Ground-state phase diagram of the hard-core lattice gas on the ruby lattice

The infinite ruby lattice has sites (−1,−1), (2,−1), (1,1), (3,1), (−1,2), (1,3), repeated with periods (5,0) and (0,5), with metric R² = x² + xy + y². Each site has an occupation n = 0 or 1, and H = Σ V nᵢnⱼ − Σ μ nᵢ, counting each pair once, with couplings labelled by symmetry class. No two particles may form a pair of class 1 or 2.

class | R² | example | pairs per site
1 | 3 | (2,−1) to (1,1) | 1
2 | 4 | (1,1) to (3,1) | 1
3 | 7 | (4,−1) to (1,1) | 1
4 | 9 | (−2,1) to (1,1) | 1
5 | 12 | (−1,−1) to (1,1) | 1/2

Bound the ground-state energy per site, E₀, for all real V₃, V₄, V₅ and μ.

With spatial averages θ = ⟨n⟩ and P = ⟨nᵢnⱼ⟩, the energy per site is E = −μθ + V₃P₃ + V₄P₄ + (1/2)V₅P₅. An inequality that holds in every state of a small cluster can be averaged over all the cluster's symmetry images. That makes it a linear constraint on these moments in any configuration, periodic or not. Below, a, b, c, … are the values on a cluster's sites, in order, and brackets give the classes of their pairs.

On the right triangle a (2,−1), b (−2,1), c (1,1) [ac excluded; bc in class 4; ab in 5], the integer N = a−b+c has ⟨N⟩ = θ and ⟨N²⟩ = 3θ − 2P₄ − 2P₅, so N(N−1) ≥ 0 gives L₁ = θ − P₄ − P₅ ≥ 0.
On the equilateral triangle a (1,1), b (3,1), c (1,3) [all pairs excluded], only one particle fits, so L₂ = 1 − 3θ ≥ 0.
On a (1,3), b (−1,2), c (2,−1), d (3,1) [da excluded; ab, cd in 3; bc in 4], one of a = b, b = c, c = d, d ≠ a must fail. Their failure rates obey 2(2θ − 2P₃) + (2θ − 2P₄) + (1 − 2θ) ≥ 1, or L₃ = 2θ − 2P₃ − P₄ ≥ 0.
On the rectangle a (2,−1), b (4,−1), c (1,1), d (3,1) [ab, ac, bd, cd excluded; ad, bc in 3], N = a+b+c+d has ⟨N⟩ = 4θ and ⟨N²⟩ = 4θ + 4P₃, so (N−1)(N−2) ≥ 0 gives L₄ = 1 − 4θ + 2P₃ ≥ 0.
On the regular hexagon a (1,−2), b (−1,−1), c (2,−1), d (−2,1), e (1,1), f (−1,2) [ab, ac, bd, ce, df, ef excluded; ad, ae, bc, bf, cf, de in 4; af, be, cd in 5], N = a+b+c+d+e+f has ⟨N⟩ = 6θ and ⟨N²⟩ = 6θ + 12P₄ + 6P₅, so (N−1)(N−2) ≥ 0 gives L₅ = 1 − 6θ + 6P₄ + 3P₅ ≥ 0.
On a (2,−1), b (4,−1), c (−2,1), d (1,1), e (3,1), f (−1,2), g (1,3), k (−1,4), add these lines, whose means follow the arrows:
  c − (b + d + e + g) → −3θ
  ae + bd + dk + fg → 4P₃
  −(af + cd) → −2P₄
  −ac → −P₅
  bg − ck → 0, in a further class 6, with R² = 13
Over 42 allowed states the least sum is −1, so L₆ = 1 − 3θ + 4P₃ − 2P₄ − P₅ ≥ 0.
On a (2,−1), b (4,−1), c (1,1), d (3,1), e (−1,2), f (4,2), g (1,3), k (2,4), add:
  f − (c + d + g + k) → −3θ
  2bc + ad + dk + eg + fg → 6P₃
  −ae − 2bf → −3P₄
  ck − cf → 0, in class 6
  ek − af → 0, in a further class 7, with R² = 19
Over 44 allowed states the least sum is −1, so L₇ = 1 − 3θ + 6P₃ − 3P₄ ≥ 0.

These, with the obvious P₃ ≥ 0, P₄ ≥ 0 and P₅ ≥ 0, enclose a polytope with 14 vertices. As E is linear, its least value at a vertex bounds E₀ from below.

vertex | k with Lₖ = 0 | θ | P₃ | P₄ | P₅ | E
I | 1, 2, 3, 5 | 1/3 | 1/3 | 0 | 1/3 | (2V₃ + V₅ − 2μ)/6
II | 5 | 1/6 | 0 | 0 | 0 | −μ/6
III | 1, 3 | 0 | 0 | 0 | 0 | 0
IV | 2, 3, 5 | 1/3 | 1/4 | 1/6 | 0 | (3V₃ + 2V₄ − 4μ)/12
V | 2, 4, 5 | 1/3 | 1/6 | 1/6 | 0 | (V₃ + V₄ − 2μ)/6
VI | 1, 2, 4, 5 | 1/3 | 1/6 | 0 | 1/3 | (V₃ + V₅ − 2μ)/6
VII | 4, 5, 7 | 1/4 | 0 | 1/12 | 0 | (V₄ − 3μ)/12
VIII | 3, 5 | 1/6 | 1/6 | 0 | 0 | (V₃ − μ)/6
IX | 1, 2, 3, 4, 6, 7 | 1/3 | 1/6 | 1/3 | 0 | (V₃ + 2V₄ − 2μ)/6
X | 1, 7 | 1/6 | 0 | 1/6 | 0 | (V₄ − μ)/6
XI | 1, 4, 6 | 1/4 | 0 | 0 | 1/4 | (V₅ − 2μ)/8
XII | 4, 5 | 1/4 | 0 | 0 | 1/6 | (V₅ − 3μ)/12
XIII | 4, 6, 7 | 1/4 | 0 | 1/12 | 1/12 | (2V₄ + V₅ − 6μ)/24
XIV | 1, 6, 7 | 2/9 | 0 | 1/9 | 1/9 | (2V₄ + V₅ − 4μ)/18

Periodic structures realize these:
I: particles only where x ≡ 2, 3 mod 5 (6-site cell).
II: particles only where y ≡ 3 mod 5 (6-site cell).
III: the empty lattice.
IV: particles only where 2x − y ≡ 1, 4 mod 10 (12-site cell).
V: particles only at (−1,−3), (1,−2), (1,1), (2,4), with periods (5,0), (−5,10) (12-site cell).
VI: particles only at (−1,−1), (1,1), (2,4), (3,6), with periods (5,0), (−5,10) (12-site cell).
VII: particles only at (−1,−1), (1,3), (3,6), with periods (5,0), (−5,10) (12-site cell).
VIII: particles only where y ≡ 2, 3 mod 10 (12-site cell).
IX: particles only where 4x − y ≡ 1, 9, 12, 13 mod 15 (18-site cell).
X: particles only where 4x − y ≡ 1, 13 mod 15 (18-site cell).
XI: particles only at (6,−2), (−1,−1), (1,1), (4,2), (−3,4), (3,6), with periods (10,0), (0,10) (24-site cell).
XII: particles only at (4,−3), (−7,1), (1,1), (6,1), (2,4), (1,8), with periods (5,5), (10,−10) (24-site cell).
XIII: particles only at (1,−7), (4,−6), (−2,−4), (4,−3), (−1,−1), (1,1), (6,3), (2,4), (6,6), (−1,7), (2,9), (−2,11), with periods (10,0), (−10,20) (48-site cell).

No structure was found for XIV, so the bounds do not meet everywhere. At μ = 1, V₃ = 2, V₄ = −1, V₅ = −1, for example, XIV and XI give −7/18 ≤ E₀ ≤ −3/8, a gap of 2.6% of the range of the realized vertices' energies, −3/8 to 1/6. A realized vertex is a ground state wherever no adjacent vertex (in brackets) is lower, for example:
XI: 2μ ≥ V₅ (III), 4V₃ + V₅ ≥ 2μ (VI), 4V₃ + 8V₄ ≥ 3V₅ + 2μ (IX), V₅ ≤ 0 (XII), V₄ ≥ V₅ (XIII), 8V₄ + 2μ ≥ 5V₅ (XIV).
XII: μ ≥ V₅ (II), 2V₃ + V₅ ≥ μ (VI), V₄ ≥ V₅ (VII), V₅ ≥ 0 (XI).
XIII: V₅ ≤ 0 (VII), 4V₃ + 6V₄ ≥ V₅ + 2μ (IX), V₅ ≥ V₄ (XI), 2V₄ + V₅ + 2μ ≥ 0 (XIV).

The last table starts from the box in which each moment has its own range, and admits the Lₖ by cluster size. It counts the region's vertices and those that a structure realizes. The searches whose results were kept took 0.2 s, with candidate clusters and inequalities already listed.

inequalities | vertices | realized | relative volume
none | 16 | 1 | 1510
up to 3 sites | 8 | 1 | 9.33
up to 4 sites | 9 | 5 | 1.45
up to 6 sites | 12 | 11 | 1.03
up to 8 sites | 14 | 13 | 1.00